Two-dimensional H at 1.5 bohr from a hard wall, in an electric field of 0.1, odd in x: a lower bound from the local energy, built term by term

An electron moves in the xz plane at distance r from a nucleus of charge 1 fixed at the origin. An electric field of 0.1 is parallel to z. A hard wall confines it to z ≥ −1.5. E is the lowest level that is odd in x. In atomic units
  H = −∇²/2 + V, with V = z/10 − 1/r.
A large variational calculation gives E ≈ −0.040637 (computed). The task is to prove a lower bound without a basis set.

The configurations are |z| ≤ r with z ≥ −1.5. The lowest state is unique and has no nodes beyond those that its symmetry forces, so it is χ times a function of r and z, where χ = x. As ∇²χ = 0, ∇²(χf) = χΔf, where Δf = ∇²f + 2∇χ·∇f/χ. Then
  |∇r|² = 1, |∇z|² = 1, ∇r·∇z = z/r, Δr = 3/r, Δz = 0.

The local energy of φ = χ exp(−S) is
  W = Hφ/φ = V + ΔS/2 − |∇S|²/2.
For any state ψ of this form, integration by parts gives ⟨ψ|H − W|ψ⟩ = ∫|∇ψ − ψ∇φ/φ|²/2 ≥ 0, so E ≥ inf W (Barta's inequality). Here S must be finite inside the region. It may have cusps, but no kink across a line, which would add a delta function to W. W is concave in the coefficients of S, so optimizing them is a convex problem with one constraint for each configuration, and only a few constraints are active. Adding a multiple of f to S changes W at the rate Δf/2 − ∇S·∇f. It can raise the best bound by at most its coefficient times the sum of these rates, weighted by the active constraints' Lagrange multipliers. Limits are for ε → 0⁺. Where W diverges, the constraint is that its leading coefficient is not negative, and the rates are those of that coefficient. The rates use the printed coefficients. Multipliers and optimized values are only computed. The multipliers add up to 1, apart from those where W diverges, and negligible ones are left out. “Proved” means that W ≥ the bound, with its denominators cleared, was verified rigorously for all configurations by Bernstein subdivision. Proved bounds are rounded down, and the gaps and their percentages come from the bounds and E as printed.

Start with S = αr + βz + γ ln(1.5 + z), for which
  W = (3α − 2)/(2r) − α²/2 + z/10 − γ/(2(1.5 + z)²) − (β + γ/(1.5 + z))²/2 − αz(β + γ/(1.5 + z))/r.
With γ = −0.6, β = 0.34 and α = 0.72, E ≥ −0.137 is proved, which leaves a gap of 0.096 to the computed E.
At the optimum, the active constraints are:
  (1) r = 1.56, z = 1.56 (along +z): multiplier 0.37
  (2) r = 1/ε + 0.3, z = 0.3 (far away, at 90° to +z): W → −α²/2 − β²/2 − 5βγ/9 − 25γ²/162 − 25γ/162 + 3/100, multiplier 0.36
  (3) r = 0.77, z = −0.77 (along −z): multiplier 0.27
Constraint (1) lies on r = z, where
  W = (3α − 2)/(2z) + z/10 − γ/(2(1.5 + z)²) − (α + β + γ/(1.5 + z))²/2.

Each new term comes from a scan of simple ones, with constants sized from the variational wave function. Every candidate in turn is added, with all the coefficients roughly optimized, and one is picked by how much of the gap it closes, with a penalty for a long Δf. The other candidates shown are sampled afterwards, favouring those that gain, but leaving out any that beat it or nearly tie. Pairs of the candidates shown are tried too, though some may be skipped. A pair is kept only if it looks clearly better than those tried that include the term picked and have no tiny coefficient. The search also tries dropping a term that it added earlier, or changing any constant in it. These tries are reported only when they are adopted.

Round 1. About 45 candidates are tried for a term δf, including these:
  f = z²/(1 + r), Δf = 2/(1 + r) − 7z²/(r(1 + r)²) + 2z²/(1 + r)³.
  f = z/(3 + r²), Δf = 8r²z/(3 + r²)³ − 12z/(3 + r²)².
  f = r² − z², Δf = 6. It makes ε²W → −2δ² at r = 1/ε, z = 0, so δ = 0.
  f = z²/(10 + r)², Δf = 2/(10 + r)² − 14z²/(r(10 + r)³) + 6z²/(10 + r)⁴.
  f = z²/(1 + r)², Δf = 2/(1 + r)² − 14z²/(r(1 + r)³) + 6z²/(1 + r)⁴.
With all the coefficients optimized again:
  f | rates at (1), (2), (3) | weighted sum | best δ | bound
  z²/(1 + r) | −1.0, 0, −1.0 | −0.64 | −0.15 | −0.095
  z/(3 + r²) | −0.24, 0, 0.54 | 0.057 | 0.11 | −0.131
  z²/(10 + r)² | −0.017, 0, −0.010 | −0.0090 | −8.3 | −0.109
  z²/(1 + r)² | −0.49, 0, −0.81 | −0.4 | −0.26 | −0.087
Keep z²/(1 + r)², so that S = αr + βz + γ ln(1.5 + z) + δz²/(1 + r)².
With δ = −0.3, γ = −0.9, β = 0.447 and α = 0.702, E ≥ −0.088 is proved, which leaves a gap of 0.047.
At the optimum, the active constraints are:
  (1) r = 3.12, z = 0.88 (at 74° to +z): multiplier 0.79
  (2) r = 0.6, z = −0.049 (at 95° to +z): multiplier 0.13
  (3) r = 1.02, z = −1.02 (along −z): multiplier 0.08
Constraint (3) lies on r = −z, where
  W = (2 − 3α)/(2z) + z/10 + δ/(1 − z)² + 7δz/(1 − z)³ + 3δz²/(1 − z)⁴ − γ/(2(1.5 + z)²) − (α − β − 2δz/(1 − z)² − 2δz²/(1 − z)³ − γ/(1.5 + z))²/2.

Round 2. About 45 candidates are tried for a term ηf, including these:
  f = 1/(2.5 + z), Δf = 2/(2.5 + z)³.
  f = ln(1 + r + z), Δf = 3/(r(1 + r + z)) − 2/(1 + r + z)² − 2z/(r(1 + r + z)²).
  f = z³/(1 + r)³, Δf = 6z/(1 + r)³ − 27z³/(r(1 + r)⁴) + 12z³/(1 + r)⁵.
One more from the sample is left out, because its weighted sum of rates is unreliable.
With all the coefficients optimized again:
  f | rates at (1), (2), (3) | weighted sum | best η | bound
  1/(2.5 + z) | 0.047, 0.031, −0.63 | −0.0092 | −0.48 | −0.084
  ln(1 + r + z) | −0.15, 0.91, 1.5 | 0.12 | 0.056 | −0.084
  z³/(1 + r)³ | 0.028, −0.035, 0.67 | 0.071 | 0.10 | −0.081
Keep z³/(1 + r)³, so that S = αr + βz + γ ln(1.5 + z) + δz²/(1 + r)² + ηz³/(1 + r)³.
With η = 0.1, δ = −0.24, γ = −0.9, β = 0.442 and α = 0.697, E ≥ −0.082 is proved, which leaves a gap of 0.041.
At the optimum, the active constraints are:
  (1) r = 3.44, z = 1.04 (at 72° to +z): multiplier 0.37
  (2) r = 1/ε + 0.6, z = 0.6 (far away, at 90° to +z): W → −α²/2 − β²/2 − 10βγ/21 − 50γ²/441 − 50γ/441 + 3/50, multiplier 0.3
  (3) r = 0.56, z = −0.12 (at 102° to +z): multiplier 0.2
  (4) r = 2.4, z = 2.4 (along +z): multiplier 0.08
  (5) r = 1.07, z = −1.07 (along −z): multiplier 0.05
Constraint (2) lies on r = 1/ε + z, where
  W → −α²/2 + z/10 − γ/(2(1.5 + z)²) − (β + γ/(1.5 + z))²/2.

Round 3. About 45 candidates are tried for a term ζf, including these:
  f = r², Δf = 8. It makes ε²W → −2ζ² at r = 1/ε, z = 0, so ζ = 0.
  f = rz, Δf = 5z/r. It makes ε²W → −ζ²/2 at r = 1/ε, z = 0, so ζ = 0.
  f = 1/(2.5 + z).
  f = ln(6.5 + z), Δf = −1/(6.5 + z)².
  f = r² − z². It makes ε²W → −2ζ² at r = 1/ε, z = 0, so ζ = 0.
  f = ln(1 + r + z).
The rates are left out, because not all their weighted sums are reliable.
With all the coefficients optimized again:
  f | best ζ | bound
  1/(2.5 + z) | −0.36 | −0.079
  ln(6.5 + z) | −0.77 | −0.081
  ln(1 + r + z) | 0.087 | −0.074
Keep ln(1 + r + z), so that S = αr + βz + γ ln(1.5 + z) + δz²/(1 + r)² + ηz³/(1 + r)³ + ζ ln(1 + r + z).
With ζ = 0.09, η = 0.14, δ = −0.2, γ = −0.894, β = 0.379 and α = 0.672, E ≥ −0.075 is proved, which leaves a gap of 0.034.
At the optimum, the active constraints are:
  (1) r = 2.76, z = 0.63 (at 77° to +z): multiplier 0.59
  (2) r = 1.12, z = −0.09 (at 95° to +z): multiplier 0.25
  (3) r = 2, z = 2 (along +z): multiplier 0.12
  (4) r = 1.14, z = −1.14 (along −z): multiplier 0.04

Round 4. About 45 candidates are tried for a term κf, including these:
  f = z/(10 + r²), Δf = 8r²z/(10 + r²)³ − 12z/(10 + r²)².
  f = ln(1 + r), Δf = 3/(r(1 + r)) − 1/(1 + r)².
  f = r². It makes ε²W → −2κ² at r = 1/ε, z = 0, so κ = 0.
  f = 1/(6.5 + z), Δf = 2/(6.5 + z)³.
  f = z/(3 + r²).
With all the coefficients optimized again:
  f | rates at (1), (2), (3), (4) | weighted sum | best κ | bound
  z/(10 + r²) | −0.0080, 0.026, −0.075, 0.23 | 0.0020 | 0.43 | −0.073
  ln(1 + r) | −0.074, 0.17, −0.080, −0.76 | −0.041 | −0.13 | −0.070
  1/(6.5 + z) | 0.0052, −0.0025, 0.013, −0.088 | 0.00048 | 6.0 | −0.073
  z/(3 + r²) | −0.0080, 0.077, −0.13, 0.54 | 0.021 | 0.16 | −0.072
Keep ln(1 + r), so that S = αr + βz + γ ln(1.5 + z) + δz²/(1 + r)² + ηz³/(1 + r)³ + ζ ln(1 + r + z) + κ ln(1 + r).
With κ = −0.13, ζ = 0.18, η = 0.1, δ = −0.17, γ = −0.92, β = 0.368 and α = 0.68, E ≥ −0.071 is proved, which leaves a gap of 0.030.
At the optimum, the active constraints are:
  (1) r = 2.43, z = 0.56 (at 77° to +z): multiplier 0.39
  (2) r = 1.08, z = 0.08 (at 86° to +z): multiplier 0.28
  (3) r = 1/ε + 0.5, z = 0.5 (far away, at 90° to +z): W → −α²/2 − β²/2 − βγ/2 − γ²/8 − γ/8 + 1/20, multiplier 0.17
  (4) r = 1.8, z = 1.8 (along +z): multiplier 0.13
  (5) r = 1.18, z = −1.18 (along −z): multiplier 0.03

Round 5. About 40 candidates are tried for a term νf, including these:
  f = z²/(3 + r²), Δf = 2/(3 + r²) − 16z²/(3 + r²)² + 8r²z²/(3 + r²)³.
  f = z², Δf = 2. It makes ε²W → −2ν² at r = 1/ε, z = 1/ε, so ν = 0.
  f = z²/(20 + r²), Δf = 2/(20 + r²) − 16z²/(20 + r²)² + 8r²z²/(20 + r²)³.
  f = ln(0.5 + z²), Δf = 2/(0.5 + z²) − 4z²/(0.5 + z²)².
  f = 1/(6.5 + z).
  f = rz. It makes ε²W → −ν²/2 at r = 1/ε, z = 0, so ν = 0.
  f = ln(5 + z²), Δf = 2/(5 + z²) − 4z²/(5 + z²)².
The rates are left out, because not all their weighted sums are reliable.
With all the coefficients optimized again:
  f | best ν | bound
  z²/(3 + r²) | −0.13 | −0.0685
  z²/(20 + r²) | no gain (meaning under about 1% of what is left to gain)
  ln(0.5 + z²) | 0.0097 | −0.0677
  1/(6.5 + z) | 13 | −0.0643
  ln(5 + z²) | 0.17 | −0.0621
Some of their pairs, including the one that looked best, as νf + τg:
  f | g | best ν, τ | bound
  z²/(3 + r²) | z²/(20 + r²) | −0.19, 0.21 | −0.0676
  z²/(3 + r²) | 1/(6.5 + z) | −0.14, 14 | −0.0620
  z²/(20 + r²) | 1/(6.5 + z) | −0.76, 21 | −0.0562
  z²/(3 + r²) | ln(5 + z²) | −0.11, 0.18 | −0.0598
Keep z²/(20 + r²) and 1/(6.5 + z), so that S = αr + βz + γ ln(1.5 + z) + δz²/(1 + r)² + ηz³/(1 + r)³ + ζ ln(1 + r + z) + κ ln(1 + r) + νz²/(20 + r²) + τ/(6.5 + z).
With τ = 21, ν = −0.8, κ = −0.32, ζ = 0.33, η = 0.15, δ = −0.183, γ = −0.819, β = 0.721 and α = 0.722, E ≥ −0.0567 is proved, which leaves a gap of 0.016.

In all, S = 0.722r + 0.721z − 0.819 ln(1.5 + z) − 0.183z²/(1 + r)² + 0.15z³/(1 + r)³ + 0.33 ln(1 + r + z) − 0.32 ln(1 + r) − 0.8z²/(20 + r²) + 21/(6.5 + z)
gives E ≥ −0.0567. The gap is 17% of the first one. Optimized, all the terms give −0.0562, and leaving out one that was added earlier would give:
  without z²/(1 + r)²: −0.077
  without z³/(1 + r)³: −0.064
  without ln(1 + r + z): −0.078
  without ln(1 + r): −0.069
  without z²/(20 + r²): −0.064